Quenched free energy of a disordered frustrated Ising chain

Ising spins ± sit on an infinite chain. A step adds a spin, with weight x if it equals the last one, times y if it differs from the one before that. Steps are independently of type A with y = 4 or B with y = 6, equally likely, and x = 4 throughout. Bound γ = lim ⟨ln Z⟩/N = −βf per step.

Bounds are rounded outwards (lower ones down, upper ones up), as are the least and greatest ratios below. Gaps come from the printed numbers.

The state is the last two spins, equal or not. From the old state (row) to the new (column), the transfer matrices are A = [4 4; 16 1] and B = [4 6; 24 1].

By Jensen, averaging Z itself bounds γ from above: (1/2)A + (1/2)B = [4 5; 20 1] has the characteristic polynomial λ² − 5λ − 96 and top eigenvalue (5 + √409)/2 ≈ 12.6119, so γ ≤ 2.5347. Multiplying each type's matrix by some c > 0 only adds ⟨ln c⟩ to γ, but can improve this annealed bound (Morita). Annealing shifts the types' frequencies to 0.422 and 0.578, and c = (4, 3) counters that. It gives [28 34; 136 7]/2, with eigenvalue (35 + √18937)/4 ≈ 43.1529, and subtracting (1/2) ln 4 + (1/2) ln 3 leaves γ ≤ 2.5223. Such weights on runs of 2, 3 and 4 steps give 2.5221966, 2.5221966 and 2.5221965. From below, ln Z is convex in the entries' logarithms, so each entry may be replaced by its geometric mean: [4 4.89898; 19.5959 1] has eigenvalue 12.4121, and γ ≥ 2.5186.

End the product of matrices with the column e = (2, 3), which doesn't change γ. A step M after the k steps W multiplies Z by a weighted mean of the ratios of WMe's components to We's, whatever came earlier. So the mean logarithms of the least and greatest ratio bound γ.
k = 0: Ae = (20, 35): 10 to 35/3; Be = (26, 51): 13 to 17. So (1/2) ln 10 + (1/2) ln 13 ≤ γ ≤ (1/2) ln(35/3) + (1/2) ln 17, or 2.433 ≤ γ ≤ 2.645.
k = 1: AAe = (220, 355): 71/7 to 11; ABe = (308, 467): 467/35 to 77/5; BAe = (290, 515): 515/51 to 145/13; BBe = (410, 675): 225/17 to 205/13. So (1/4) ln(71/7) + (1/4) ln(467/35) + (1/4) ln(515/51) + (1/4) ln(225/17) ≤ γ ≤ (1/4) ln 11 + (1/4) ln(77/5) + (1/4) ln(145/13) + (1/4) ln(205/13), or 2.450 ≤ γ ≤ 2.576.
k = 2: AAAe = (2300, 3875): 115/11 to 775/71; AABe = (3100, 5395): 155/11 to 1079/71; ABAe = (3220, 5155): 115/11 to 11.039; ABBe = (4340, 7235): 155/11 to 15.493; BAAe = (3010, 5635): 301/29 to 10.942; BABe = (4034, 7859): 13.910 to 15.261; BBAe = (4250, 7475): 425/41 to 299/27; BBBe = (5690, 10515): 569/41 to 701/45. The unrounded ratios give 2.490 ≤ γ ≤ 2.566.
k = 3: AAAAe = (24700, 40675): 10.496 to 247/23; AAABe = (33980, 54995): 14.192 to 14.774; AABAe = (33500, 56675): 10.505 to 335/31; AABBe = (46300, 76675): 14.212 to 463/31; ABAAe = (34580, 53795): 10.435 to 247/23; ABABe = (47572, 72403): 14.045 to 14.774; ABBAe = (46900, 75475): 10.431 to 335/31; ABBBe = (64820, 101555): 14.036 to 463/31; BAAAe = (32450, 59075): 10.483 to 10.781; BAABe = (44770, 79795): 14.160 to 14.874; BABAe = (43810, 82435): 10.489 to 10.861; BABBe = (60770, 111395): 14.174 to 15.065; BBAAe = (45850, 77875): 10.418 to 917/85; BBABe = (63290, 104675): 14.003 to 14.892; BBBAe = (61850, 109475): 10.411 to 10.870; BBBBe = (85850, 147075): 13.987 to 15.088. The unrounded ratios give 2.496 ≤ γ ≤ 2.541.

Gaps are relative to the plain annealed bound's excess over the last row's midpoint, 0.0125.
k | sequences | γ ≥ | γ ≤ | gap | time
3 | 16 | 2.496 | 2.541 | 360% | <0.01 s
4 | 32 | 2.511 | 2.538 | 216% | <0.01 s
5 | 64 | 2.513 | 2.529 | 128% | <0.01 s
6 | 128 | 2.5182 | 2.5276 | 75% | <0.01 s
7 | 256 | 2.5190 | 2.5246 | 45% | <0.01 s
8 | 512 | 2.5208 | 2.5241 | 26% | <0.01 s
10 | 2,048 | 2.5217 | 2.5229 | 9.6% | 0.01 s
12 | 8,192 | 2.52202 | 2.52244 | 3.4% | 0.05 s
14 | 32,768 | 2.52213 | 2.52228 | 1.2% | 0.2 s
16 | 131,072 | 2.522174 | 2.522226 | 0.42% | 0.7 s
18 | 524,288 | 2.522188 | 2.522207 | 0.15% | 3 s

The periodic chain AB = [112 28; 88 97] grows at 2.5208 per step, below γ. Long pure stretches, with eigenvalues (5 + √265)/2 and (5 + 3√65)/2, give 2.5226, above γ.